A local energy with a node for a sech-type well on the line

A particle on the line has H = −d²/dx² + V with V = sech²x − 20 sech⁴x (ħ²/2m = 1). E₀ < E₁ < … are its levels among even states. Bound the excited level E₁.

Bounds are rounded outwards (lower ones down, upper ones up). Gaps and percentages come from the rounded numbers as printed.

Put y = sech²x ∈ (0, 1], so that y′ = −2y tanh x, tanh²x = 1 − y and V = y − 20y².

Let ξ = P exp(−∫W dx) have one node in x > 0. States that vanish at ξ's node form a subspace of codimension one, on which Barta's argument works on each side, so E₁ ≥ inf U with U = Hξ/ξ = V + W′ − W² + (2WP′ − P″)/P. W is chosen to cancel the pole, and primes mean d/dx.

Take P = y − 7/8 and W = (20y/7) tanh x. Then
  2WP′ − P″ = −4y − 38y²/7 + 80y³/7 = (32y/7 + 80y²/7)(y − 7/8)
  V + W′ − W² = −33y/7 − 960y²/49 + 400y³/49
  U = −y/7 − 400y²/49 + 400y³/49
  U + 4/3 = 4/3 − y/7 − 400y²/49 + 400y³/49 = (400/49)y(y − 2/3)² + (400/147)(y − 7/10)² + 17y/441 ≥ 0
so E₁ ≥ −4/3 > −1.34.

Upper bound. The eigenvalues of H on any two-dimensional subspace, its Ritz values, lie above E₀ and E₁ in turn. Take φ = sech x and the orthogonal χ = (y − 2/3)φ. Matrix elements are taken as (g, Hh) = ∫(g′h′ + Vgh). Averaging over the normalized φ², ⟨yⁿ⁺¹⟩/⟨yⁿ⟩ = 2(n + 1)/(2n + 3), so ⟨y⟩ = 2/3, ⟨y²⟩ = 8/15, ⟨y³⟩ = 16/35 and ⟨y⁴⟩ = 128/315. Then
  (φ, Hφ) = ⟨1 − 20y²⟩ = 1 − 32/3 = −29/3
  (φ, Hχ) = ⟨−2/3 + 3y + 34y²/3 − 20y³⟩ = −2/3 + 2 + 272/45 − 64/7 = −556/315
  (χ, Hχ) = ⟨4/9 − 4y + 25y²/9 + 56y³/3 − 20y⁴⟩ = 4/9 − 8/3 + 40/27 + 128/15 − 512/63 = −316/945
  ‖χ‖² = ⟨4/9 − 4y/3 + y²⟩ = 4/9 − 8/9 + 8/15 = 4/45
The Ritz values solve (E + 29/3)(E + 79/21) = 77284/2205, so E₀ ≤ −47/7 − √((62/21)² + 77284/2205) < −13.32 and E₁ ≤ −47/7 + √((62/21)² + 77284/2205) < −0.09.

So −1.34 ≤ E₁ ≤ −0.09, a gap of 9.3% of the spacing E₁ − E₀ (13.4). Numerically (uncertified) E₁ ≈ −0.254. On the same scale the lower bound misses it by 8.1%, and the upper by 1.2%.